Weighted clusters for the spin-1/2 ring-exchange model on the columnar dimer square lattice, J = (1, 0.8, 0.3), K = 1

Spins 1/2 sit on the infinite columnar dimer square lattice. Its 2D cell has two sites (A1, A2), and A2(−1,0) is A2 shifted by (−1,0) cells. Each cell's four bonds form three symmetry classes:
class 1, J₁ = 1: A1–A2 (making dimers)
class 2, J₂ = 0.8: A1–A2(−1,0) (making dimers)
class 3, J₃ = 0.3: A1–A1(0,1), A2–A2(0,1) (making chains)
H = Σ J Sᵢ·Sⱼ + K Σ R counts each bond once, with K = 1 and ħ = 1. Each cell has a term R on the ring A1–A1(0,1)–A2(−1,1)–A2(−1,0). It is the cyclic permutation of the four spins plus its inverse. Bound the ground-state energy per site, e.

Bounds are rounded outwards (lower ones down, upper ones up). Unless stated otherwise, gaps and percentages come from the printed numbers.

Let c₁, c₂, c₃ be the means of ⟨S·S⟩ over each class and r that of ⟨R⟩ over the rings. Then e = 0.5 c₁ + 0.4 c₂ + 0.3 c₃ + 0.5 r. One bond has S·S = −3/4, 1/4 at total spin 0, 1, with levels −0.75, 0.25 in class 1; −0.6, 0.2 in class 2; −0.225, 0.075 in class 3. R lies between −2 and 2. Term by term, e ≥ −(1/2) × 0.75 − (1/2) × 0.6 − 0.225 − (1/2) × 2 = −1.9000.

Any state bounds e from above. These repeat a unit along the given cell vectors, perhaps with commuting or disjoint gates on top, so that interval arithmetic can evaluate them on the infinite lattice.
optimized unit | repeated by | e ≤
four unentangled spins | (1,1) (0,2) | −0.3756
one 16-site cluster | (2,0) (0,4) | −0.8522
one 16-site cluster joined by four 4-site gates | (2,0) (0,4) | −0.8688

For Anderson's cluster bound, spread one cell's total couplings, 1 for c₁, 0.8 for c₂, 0.6 for c₃ and 1 for r, over the matching terms in a cluster, to make an operator W. Averaged over its symmetry copies, ⟨W⟩ = 2e in the ground state, so e ≥ λ/2 for its lowest eigenvalue λ. The weights can be tuned, and other terms added with weights that cancel over equivalent places, since neither changes that average. These are six of 43 clusters tried with tuned weights, each the best trade-off of bound and simplicity in its size range, except V, picked as a weaker contrast:
I, A1 with its four neighbours and two further sites: A1, A2(−1,0), A2, A1(0,1), A1(0,−1), A2(−1,1), A2(−1,−1)
II, a class-2 bond with its six neighbours: A1, A2(−1,0), A2, A1(−1,0), A1(0,1), A1(0,−1), A2(−1,1), A2(−1,−1)
III, a square with seven of its eight neighbours: A1, A1(0,1), A2(−1,1), A2(−1,0), A1(−1,0), A1(−1,1), A1(0,−1), A2(−1,−1), A1(0,2), A2(−1,2), A2
IV, a square with its eight neighbours: A1, A1(0,1), A2(−1,1), A2(−1,0), A1(0,−1), A1(0,2), A2(−1,−1), A2(−1,2), A2, A1(−1,0), A2(0,1), A1(−1,1)
V, a class-1 bond with its six neighbours and four further sites: A1, A2, A1(1,0), A2(−1,0), A1(0,1), A1(0,−1), A2(0,1), A2(0,−1), A1(1,1), A1(1,−1), A2(−1,1), A2(−1,−1)
VI, a class-2 bond with its six neighbours and eight further sites: A1, A2(−1,0), A2, A1(−1,0), A1(0,1), A1(0,−1), A2(−1,1), A2(−1,−1), A2(0,1), A2(0,−1), A1(−1,1), A1(−1,−1), A1(0,2), A1(0,−2), A2(−1,2), A2(−1,−2)

The table has certified lower bounds on e, with the number of free weights in brackets. The gap is from a row's best bound to the best trial state's energy, relative to 0.9938, that state's depth below the infinite-temperature energy 0.125.
cluster | sites | bonds by class | equal weights | tuned weights | added pair terms | added four-site terms | gap | seconds
I | 7 | 1+3+4 | −1.1637 | −1.1584 (2) | −1.1486 (4) | −1.1373 (12) | 27% | <0.1
II | 8 | 2+3+4 | −1.1636 | −1.1373 (1) | none free | none free | 27% | 0.3
III | 11 | 3+4+7 | −1.1356 | −1.0502 (13) | −1.0452 (42) | not run | 18% | 2
IV | 12 | 4+4+8 | −1.1403 | −1.0422 (4) | −1.0384 (7) | −1.0337 (55) | 17% | 4
V | 12 | 3+6+8 | −1.1380 | −1.1314 (3) | −1.1290 (8) | −1.1199 (64) | 25% | 2
VI | 16 | 6+5+12 | −1.0806 | −1.0113 (6) | −1.0052 (18) | not run | 14% | 31
On VI, tuned weights close 33% of the gap from −1.0806 and added pair terms 2.9%. The 11 sites of III beat the 12 of V by 0.0747.

Number the sites of VI from 1 to 16. Each row's terms share its weight evenly.
for | terms | equal weight | mean in a ground state of that W | tuned weight
c₁ | 1–3, 2–4 | 1/3 | −0.191 | 0.44
c₁ | 5–9, 6–10, 7–11, 8–12 | 2/3 | −0.209 | 0.56
c₂ | 1–2 | 0.16 | −0.135 | 0.38
c₂ | 5–7, 6–8 | 0.32 | −0.146 | 0.43
c₂ | 13–15, 14–16 | 0.32 | −0.311 | −0.01
c₃ | 1–5, 1–6, 2–7, 2–8 | 0.2 | −0.120 | 0.45
c₃ | 3–9, 3–10, 4–11, 4–12 | 0.2 | −0.438 | 0
c₃ | 5–13, 6–14, 7–15, 8–16 | 0.2 | −0.164 | 0.15
r | 1–5–7–2, 6–1–2–8 | 0.5 | −1.430 | 0.72
r | 5–13–15–7, 14–6–8–16 | 0.5 | −1.862 | 0.28
Equal weights let r be −1.862 on 5–13–15–7 but −1.430 on the equivalent 1–5–7–2. Tuning gives these two terms the weights 0.14 and 0.36, and both means become −1.628 in a mixture of the tuned W's lowest states. For total Sᶻ = 0, 1, 2, 3, 4, W's lowest levels are −2.0226, −2.0226, −2.0199, −2.0045, −1.9924, and no other sector goes below the least of them. With these rounded weights, interval Cholesky factorization proves W ≥ −2.0227, so e ≥ −1.0114. The table's −1.0113 comes from a separate certificate, with the weights tuned to seven decimals.

That optimum still tells apart operators that the lattice makes equivalent. Added terms equalize the sets (a), (b) and (c) in turn, each the best of up to four tried, using five of the twelve further free weights.
set | added terms | mean just before its turn | weight
(a) | S·S on 1–9, 1–10, 2–11, 2–12 | 0.042 | 0.04
(a) | S·S on 3–5, 3–6, 4–7, 4–8 | 0.008 | 0.061
(a) | S·S on 9–13, 10–14, 11–15, 12–16 | −0.077 | −0.101
(b) | S·S on 1–11, 1–12, 2–9, 2–10 | 0.034 | 0.004
(b) | S·S on 3–7, 3–8, 4–5, 4–6 | 0.023 | 0.062
(b) | S·S on 9–15, 10–16, 11–13, 12–14 | −0.062 | −0.066
(c) | S·S on 3–15, 3–16, 4–13, 4–14 | 0.079 | 0.054
(c) | S·S on 5–12, 6–11, 7–10, 8–9 | 0.043 | −0.054
The ten earlier weights are now 0.453, 0.547, 0.288, 0.424, 0.088, 0.244, 0.037, 0.319, 0.687, 0.313. With this rounding, W ≥ −2.0125, so e ≥ −1.0063, a gain of 0.0051. With unrounded weights, the three steps bring 52%, 38% and 10% of the gain. The table's −1.0052 comes from a separate certificate, with all 18 free weights tuned to seven decimals.

The best lower bound is the table's entry for VI with added pair terms, whose certificate isn't printed. So −1.0052 ≤ e ≤ −0.8688, which is 0.4932 to 0.6296 below the unentangled state's −0.3756. Diagonalizing 16 sites with periods (2,0) (0,4) gives an uncertified −1.0283, which the lower bound rules out for the infinite lattice.
uncertified mean | optimum of cluster VI | best trial state | difference × coefficient in e
c₁ | −0.1539 | −0.0739 | 0.0400
c₂ | −0.2039 | −0.2316 | −0.0111
c₃ | −0.1212 | −0.0837 | 0.0113
r | −1.6205 | −1.4283 | 0.0961
The last column adds up to 0.1363, which differs from cluster VI's gap of 0.1364 owing to rounding.

Retuning cluster IV, without added terms, at other values of K gives these bounds, beside its uncertified means:
K | e ≥ | c₁ | c₂ | c₃ | r
0.25 | −0.5193 | −0.53 | −0.29 | −0.14 | −0.79
0.5 | −0.6531 | −0.37 | −0.26 | −0.13 | −1.30
0.75 | −0.8358 | −0.21 | −0.23 | −0.14 | −1.59
1.25 | −1.2560 | −0.11 | −0.22 | −0.13 | −1.73
1.5 | −1.4730 | −0.08 | −0.22 | −0.12 | −1.74
2 | −1.9112 | −0.06 | −0.21 | −0.12 | −1.76
Used as a trial state at another K, the original ground state has energy e + (0.5 r)(K − 1), which can't be below that row's bound. Since e ≤ −0.8688, K = 0.25 gives r ≤ (−0.5193 + 0.8688)/(−0.375) ≤ −0.932.